Contact forces on a line: energy bounds for AAB, AAAB, AAAAB and AAAAAB with masses 1 : 2

Particles on a continuous line, at zero total momentum, have H = Σpᵢ²/2mᵢ − Σgᵢⱼ δ(xᵢ − xⱼ), with ħ = 1, masses m_A = 1 and m_B = 2, and couplings g_AA = −1 and g_AB = 4. Like particles are bosons. Bound the bottom E of the spectrum of AAB, AAAB, AAAAB and AAAAAB, and test its stability.

Bounds given as decimals are rounded outwards (lower ones down, upper ones up), and decimal values of ε down. Percentages come from the printed numbers.

Pairs. If the kinetic energy is shared out as Σaᵢⱼpᵢⱼ², with pᵢⱼ conjugate to xᵢ − xⱼ, each attractive pair contributes at least −g²/4a. With μ the reduced mass, the naive a = 1/[2μ(N − 1)], for N particles, drops the pairs' overall motion, and Hall and Post's a = (mᵢ + mⱼ)/(2μΣm) does not. Their optimized version also mixes spectators' momenta into each pᵢⱼ (particles are numbered alphabetically). Percentages are gaps to the best upper bound, relative to its size.
For AAB, the attractive pairs AB get a = 3/8 and E ≥ 2 × (−32/3) = −64/3 (126%), or a = 9/16 and E ≥ 2 × (−64/9) = −128/9 (50%). With p₁₃ = (p₁ − p₃)/2 − (21/64)p₂, the shares can be a = 0.72817, rounded down, and E ≥ −10.987 (16%).
For AAAB, the attractive pairs AB get a = 1/4 and E ≥ 3 × (−16) = −48 (289%), or a = 9/20 and E ≥ 3 × (−80/9) = −80/3 (116%). With p₁₄ = (p₁ − p₄)/2 − (77/228)(p₂ + p₃), the shares can be a = 0.7124, rounded down, and E ≥ −16.85 (37%).
For AAAAB, the attractive pairs AB get a = 3/16 and E ≥ 4 × (−64/3) = −256/3 (496%), or a = 3/8 and E ≥ 4 × (−32/3) = −128/3 (198%). With p₁₅ = (p₁ − p₅)/2 − (29/84)(p₂ + p₃ + p₄), the shares can be a = 0.6995, rounded down, and E ≥ −22.88 (60%).
For AAAAAB, the attractive pairs AB get a = 3/20 and E ≥ 5 × (−80/3) = −400/3 (766%), or a = 9/28 and E ≥ 5 × (−112/9) = −560/9 (304%). With p₁₆ = (p₁ − p₆)/2 − (32/91)(p₂ + p₃ + p₄ + p₅), the shares can be a = 0.6892, rounded down, and E ≥ −29.02 (88%).

Orderings. Cut space into the orderings of the particles, and split each contact's g into shares y and y′ for the two orderings that meet there. In one ordering, give the particles numbers u that step up by y from left to right. Completing the squares |∂ᵢΨ + 2mᵢuᵢΨ|², with Σmu shifted to 0, absorbs those shares and leaves the energy ε = −2[Σmu² − (Σmu)²/Σm], so E ≥ min ε. One choice is y = g/2. Another is Barta's, 2mᵢuᵢ = −∂ᵢ ln ψ for ψ = exp(−Σκᵢⱼ|xᵢ − xⱼ|) with κ = μg, and then ε is ψ's local energy. Mirror images are counted together.
For AAB, κ = −1/2 (AA) and 8/3 (AB).
ordering | ε for y = g/2 | 2mu from ψ | its ε
AAB | −51/8 | −13/6, −19/6, 16/3 | −521/36
ABA | −16 | −13/6, 0, 13/6 | −169/36
Halving is limited by ABA, where u = (0, 2, 4) and E ≥ −2[24 − 8²/4] = −16 (69%). Barta's choice is limited by AAB, and gives E ≥ −521/36 (53%).
For AAAB, κ = −1/2 (AA) and 8/3 (AB).
ordering | ε for y = g/2 | 2mu from ψ | its ε
AAAB | −32/5 | −5/3, −8/3, −11/3, 8 | −83/3
AABA | −98/5 | −5/3, −8/3, 8/3, 5/3 | −73/9
Halving is limited by AABA, where u = (0, −1/2, 3/2, 7/2) and E ≥ −2[17 − 6²/5] = −98/5 (59%). Barta's choice is limited by AAAB, and gives E ≥ −83/3 (124%).
For AAAAB, κ = −1/2 (AA) and 8/3 (AB).
ordering | ε for y = g/2 | 2mu from ψ | its ε
AAAAB | −20/3 | −7/6, −13/6, −19/6, −25/6, 32/3 | −271/6
AAABA | −245/12 | −7/6, −13/6, −19/6, 16/3, 7/6 | −95/6
AABAA | −25 | −7/6, −13/6, 0, 13/6, 7/6 | −109/18
Halving is limited by AABAA, where u = (0, −1/2, 3/2, 7/2, 3) and E ≥ −2[26 − 9²/6] = −25 (75%). Barta's choice is limited by AAAAB, and gives E ≥ −271/6 (216%).
For AAAAAB, κ = −1/2 (AA) and 8/3 (AB).
ordering | ε for y = g/2 | 2mu from ψ | its ε
AAAAAB | −55/7 | −2/3, −5/3, −8/3, −11/3, −14/3, 40/3 | −605/9
AAAABA | −143/7 | −2/3, −5/3, −8/3, −11/3, 8, 2/3 | −253/9
AAABAA | −187/7 | −2/3, −5/3, −8/3, 8/3, 5/3, 2/3 | −77/9
Halving is limited by AAABAA, where u = (0, −1/2, −1, 1, 3, 5/2) and E ≥ −2[37/2 − 6²/7] = −187/7 (73%). Barta's choice is limited by AAAAAB, and gives E ≥ −605/9 (337%).

Best shares. Maximizing min ε, with y + y′ ≥ g at each contact, is a convex problem, whose solution is rounded here. The last column compares its multipliers with the orderings' probabilities in the best one-term trial state, each rounded so that they add up to 1. For AAB:
ordering | y | ε | probability
AAB | −0.5, 2.43 | −9.755 | 0.589 / 0.505
ABA | 1.57, 1.57 | −9.860 | 0.411 / 0.495
So E ≥ −9.860, and with six decimals in y, E ≥ −9.798 (3.6%, 0.05 s).
For AAAB:
ordering | y | ε | probability
AAAB | −0.5, −0.5, 2.78 | −13.48 | 0.381 / 0.250
AABA | −0.5, 2, 1.22 | −13.40 | 0.619 / 0.750
So E ≥ −13.48, and with six decimals in y, E ≥ −13.43 (8.8%, 0.01 s).
For AAAAB:
ordering | y | ε | probability
AAAAB | −0.5, −0.5, −0.5, 3.03 | −16.37 | 0.265 / 0.116
AAABA | −0.5, −0.5, 2.34, 0.97 | −16.30 | 0.466 / 0.500
AABAA | −0.5, 1.66, 1.66, −0.5 | −16.41 | 0.269 / 0.384
So E ≥ −16.41, and with six decimals in y, E ≥ −16.35 (14%, 0.02 s).
For AAAAAB:
ordering | y | ε | probability
AAAAAB | −0.07, −0.5, −0.5, −0.5, 3.21 | −18.64 | 0.191 / 0.048
AAAABA | −0.5, −0.5, −0.5, 2.6, 0.79 | −18.65 | 0.362 / 0.302
AAABAA | −0.5, −0.5, 2, 1.4, −0.5 | −18.66 | 0.447 / 0.650
So E ≥ −18.66, and with six decimals in y, E ≥ −18.65 (21%, 0.02 s).

Upper bounds. The state exp(−Σ c × gap between neighbours) is continuous if each rate c depends only on the two groups that the gap separates, and an ordering then has weight Π1/c, as does its mirror image.
For AAB, ψ has c = 13/6 (A|AB) and 16/3 (B|AA), and the weighted mean of its ε gives E ≤ −9.077. Rates (2.5, 4.9) give −9.377, and a sum of six such terms gives −9.453 (0.1 s).
For AAAB, ψ has c = 5/3 (A|AAB), 8 (B|AAA) and 13/3 (AA|AB), and the weighted mean of its ε gives E ≤ −333/29. Rates (2.3, 6.9, 4.7) give −12.25, and a sum of six such terms gives −12.34 (1.4 s).
For AAAAB, ψ has c = 7/6 (A|AAAB), 32/3 (B|AAAA), 10/3 (AA|AAB) and 13/2 (AB|AAA), and the weighted mean of its ε gives E ≤ −12.79. Rates (2, 8.6, 4.3, 6.6) give −14.13, and a sum of six such terms gives −14.31 (1.5 s).
For AAAAAB, ψ has c = 2/3 (A|AAAAB), 40/3 (B|AAAAA), 7/3 (AA|AAAB), 26/3 (AB|AAAA) and 5 (AAA|AAB), and the weighted mean of its ε gives E ≤ −385/29. Rates (1.6, 10, 3.8, 8.2, 6.1) give −15.19, and a sum of six such terms gives −15.40 (1.9 s).

Result. The same method bounds the fragments, whose energies are the break-up thresholds. For AAB, −9.798 ≤ E ≤ −9.453. The thresholds obey E(AB) ≥ −16/3 and E(AA) ≥ 0, so AAB is stable by at least 4.1. For AAAB, −13.43 ≤ E ≤ −12.34. The thresholds obey E(AAB) ≥ −9.80, E(AB) + E(AA) ≥ −5.34 and E(AAA) ≥ 0, so AAAB is stable by at least 2.5. For AAAAB, −16.35 ≤ E ≤ −14.31. The thresholds obey E(AAAB) ≥ −13.43, E(AAB) + E(AA) ≥ −9.80, E(AAA) + E(AB) ≥ −5.34 and E(AAAA) ≥ 0, so AAAAB is stable by at least 0.88. For AAAAAB, −18.65 ≤ E ≤ −15.40. The thresholds obey E(AAAAB) ≥ −16.35, E(AAAB) + E(AA) ≥ −13.43, E(AAB) + E(AAA) ≥ −9.80 and E(AAAA) + E(AB) ≥ −5.34, and the rest are no lower than the last, so stability is not proved.